Ground-state phase diagram of the 3-state Potts model on the stuffed honeycomb lattice

The infinite stuffed honeycomb lattice consists of the integer points (x, y), of type A where x − y is divisible by 3 and B elsewhere, with metric R² = x² + xy + y². Each site has one of 3 colours s, and H = Σ J δ(sᵢ, sⱼ), counting each pair once, with couplings labelled by symmetry class.

class | R² | example | pairs per site
1 | 1 | (0,0) to (1,0), A–B | 2
1′ | 1 | (1,0) to (0,1), B–B | 1
2′ | 3 | (0,0) to (1,1), A–A | 1

Bound the ground-state energy per site, E₀, for all real J₁, J₁′ and J₂′.

With spatial averages P = ⟨δ(sᵢ, sⱼ)⟩, the energy per site is E = 2J₁P₁ + J₁′P₁′ + J₂′P₂′. An inequality that holds in every state of a small cluster can be averaged over all the cluster's symmetry images. That makes it a linear constraint on these moments in any configuration, periodic or not. Below, a, b, c, … are the values on a cluster's sites, in order, and brackets give the classes of their pairs.

On the triangle a (0,0), b (1,0), c (1,1) [ab, bc in class 1; ac in 2′], weights 1, −1, 1 give ⟨Σ N²⟩ = 3 − 4P₁ + 2P₂′ ≥ 1, or L₁ = 1 − 2P₁ + P₂′ ≥ 0. Here N is the total weight of the sites of one colour, and 3 integers with a given sum have the least Σ N² when as equal as possible.
On the equilateral triangle a (0,0), b (1,0), c (0,1) [ab, ac in 1; bc in 1′], weights −1, 1, 1 give ⟨Σ N²⟩ = 3 − 4P₁ + 2P₁′ ≥ 1, or L₂ = 1 − 2P₁ + P₁′ ≥ 0.
On the centred triangle a (2,−1), b (0,0), c (1,0), d (1,1) [ac, bc, cd in 1; ab, ad, bd in 2′], unit weights give ⟨Σ N²⟩ = 4 + 6P₁ + 6P₂′ ≥ 4+1+1, or L₃ = −1 + 3P₁ + 3P₂′ ≥ 0.
On the rhombus a (0,0), b (1,0), c (0,1), d (1,1) [ab, ac, bd, cd in 1; bc in 1′; ad in 2′], unit weights give ⟨Σ N²⟩ = 4 + 8P₁ + 2P₁′ + 2P₂′ ≥ 4+1+1, or L₄ = −1 + 4P₁ + P₁′ + P₂′ ≥ 0.
On the sites of L₃, weights 1, 1, −1, 1 give ⟨Σ N²⟩ = 4 − 6P₁ + 6P₂′ ≥ 1+1, or L₅ = 1 − 3P₁ + 3P₂′ ≥ 0.
On a (1,−1), b (2,−1), c (0,0), d (1,0), e (2,0), f (−1,1), g (0,1), k (1,1), l (0,2), with [ab] for δ(a, b), add these lines, whose means follow the arrows:
  −([ac] + [cf] + [cg] + [ek] + [gk] + [kl]) − 2([ab] + [be]) − 3([cd] + [dk]) − 4[bd] → −20P₁
  3([ad] + [de]) + 2[dg] + [fg] + [gl] → 10P₁′
  2([bc] + [bk] + [ck]) → 6P₂′
  [ae] − [fl] → 0, in a further class 2, with R² = 3
  [cl] + [fk] − ([ak] + [ce]) → 0, in a further class 3, with R² = 4
Over 3⁹ states the least sum is −8, so L₆ = 4 − 10P₁ + 5P₁′ + 3P₂′ ≥ 0.
On a (1,−2), b (1,−1), c (2,−1), d (0,0), e (1,0), f (2,0), g (3,0), k (0,1), l (1,1), m (−1,2), add:
  −([ab] + [bc] + [bd] + [ce] + [cf] + [de] + [dk] + [el] + [fg] + [fl] + [kl] + [km]) → −12P₁
  [be] + [ef] + [ek] → 3P₁′
  [ac] + [ad] + [cd] + [cg] + [cl] + [dl] + [dm] + [gl] + [lm] → 9P₂′
Over 3¹⁰ states the least sum is −4, so L₇ = 4 − 12P₁ + 3P₁′ + 9P₂′ ≥ 0.

These, with the obvious P₁ ≥ 0, P₁′ ≥ 0, 1 − P₁′ ≥ 0 and 1 − P₂′ ≥ 0, enclose a polytope with 13 vertices. As E is linear, its least value at a vertex bounds E₀ from below.

vertex | k with Lₖ = 0 | P₁ | P₁′ | P₂′ | E
I | 1, 2 | 1 | 1 | 1 | 2J₁ + J₁′ + J₂′
II | 2 | 1/2 | 0 | 1 | J₁ + J₂′
III | – | 0 | 1 | 1 | J₁′ + J₂′
IV | 4 | 0 | 0 | 1 | J₂′
V | 1, 2, 5, 6, 7 | 2/3 | 1/3 | 1/3 | (4J₁ + J₁′ + J₂′)/3
VI | 2, 6 | 1/2 | 0 | 1/3 | (3J₁ + J₂′)/3
VII | 3 | 0 | 1 | 1/3 | (3J₁′ + J₂′)/3
VIII | 1, 5 | 2/3 | 1 | 1/3 | (4J₁ + 3J₁′ + J₂′)/3
IX | 3, 5 | 1/3 | 1 | 0 | (2J₁ + 3J₁′)/3
X | 3, 5, 7 | 1/3 | 0 | 0 | 2J₁/3
XI | 3, 4 | 0 | 2/3 | 1/3 | (2J₁′ + J₂′)/3
XII | 6, 7 | 4/9 | 0 | 4/27 | (24J₁ + 4J₂′)/27
XIII | 3, 4 | 2/9 | 0 | 1/9 | (4J₁ + J₂′)/9

Periodic structures realize these:
I: colour 1 everywhere.
II: colour 1 where x − y ≡ 2 mod 3; otherwise colour 2 (3-site cell).
III: colour 1 on type A and colour 2 on type B.
IV: colour 1 where x − y ≡ 0 mod 3; colour 2 for 1; otherwise colour 3 (3-site cell).
V: colour 1 where x − y ≡ 0, 1, 5 mod 6; otherwise colour 2 (6-site cell).
VI: colour 1 where x − y ≡ 0, 2, 5 mod 6; otherwise colour 2 (6-site cell).
VII: colour 1 where x − y ≡ 0 mod 6; colour 2 for 3; otherwise colour 3 (6-site cell).
VIII: colour 1 at (0,0); otherwise colour 2, with periods (3,0), (0,3) (9-site √3×√3 cell).
IX: colour 1 at (0,0); colour 2 at (2,2); otherwise colour 3, with periods (3,0), (0,3) (9-site √3×√3 cell).
X: colour 1 at (0,0); colour 2 at (1,0), (2,1), (0,2), (2,2); otherwise colour 3, with periods (3,0), (0,3) (9-site √3×√3 cell).
XI: colour 1 where x − y ≡ 0, 4, 5 mod 9; colour 2 for 1, 2, 6; otherwise colour 3 (9-site cell).

No structure was found for XII or XIII, so the bounds do not meet everywhere. At J₁ = 1, J₁′ = 1, J₂′ = 1, for example, XIII and X give 5/9 ≤ E₀ ≤ 2/3, a gap of 3.3% of the range of the realized vertices' energies, 2/3 to 4. A structure found away from the vertices narrows this gap. A realized vertex is a ground state wherever no adjacent vertex (in brackets) is lower, for example:
V: J₁ + J₁′ + J₂′ ≥ 0 (I), J₁ + J₁′ ≤ 0 (VI), J₁′ ≥ 0 (VIII), 2J₁ + J₁′ + J₂′ ≤ 0 (X), 12J₁ + 9J₁′ + 5J₂′ ≤ 0 (XII).
VI: J₂′ ≥ 0 (II), J₁ + J₁′ ≥ 0 (V), 3J₁ + 5J₂′ ≤ 0 (XII).
VII: J₂′ ≥ 0 (III), 2J₁ ≥ J₂′ (IX), J₁′ ≤ 0 (XI).
VIII: J₁ + J₂′ ≥ 0 (I), J₁′ ≤ 0 (V), 2J₁ + J₂′ ≤ 0 (IX).
IX: J₂′ ≥ 2J₁ (VII), 2J₁ + J₂′ ≥ 0 (VIII), J₁′ ≤ 0 (X).
X: 2J₁ + J₁′ + J₂′ ≥ 0 (V), J₁′ ≥ 0 (IX), 3J₁ + 2J₂′ ≥ 0 (XII), J₂′ ≥ 2J₁ (XIII).
XI: J₂′ ≥ J₁′ (IV), J₁′ ≥ 0 (VII), 2J₁ ≥ 3J₁′ + J₂′ (XIII).

The last table starts from the box in which each moment has its own range, and admits the Lₖ by cluster size. It counts the region's vertices and those that a structure realizes. The searches whose results were kept took 0.5 s.

inequalities | vertices | realized | relative volume
none | 8 | 3 | 1.76
up to 3 sites | 8 | 4 | 1.17
up to 4 sites | 12 | 10 | 1.002
up to 9 sites | 13 | 11 | 1.0003
up to 10 sites | 13 | 11 | 1.0000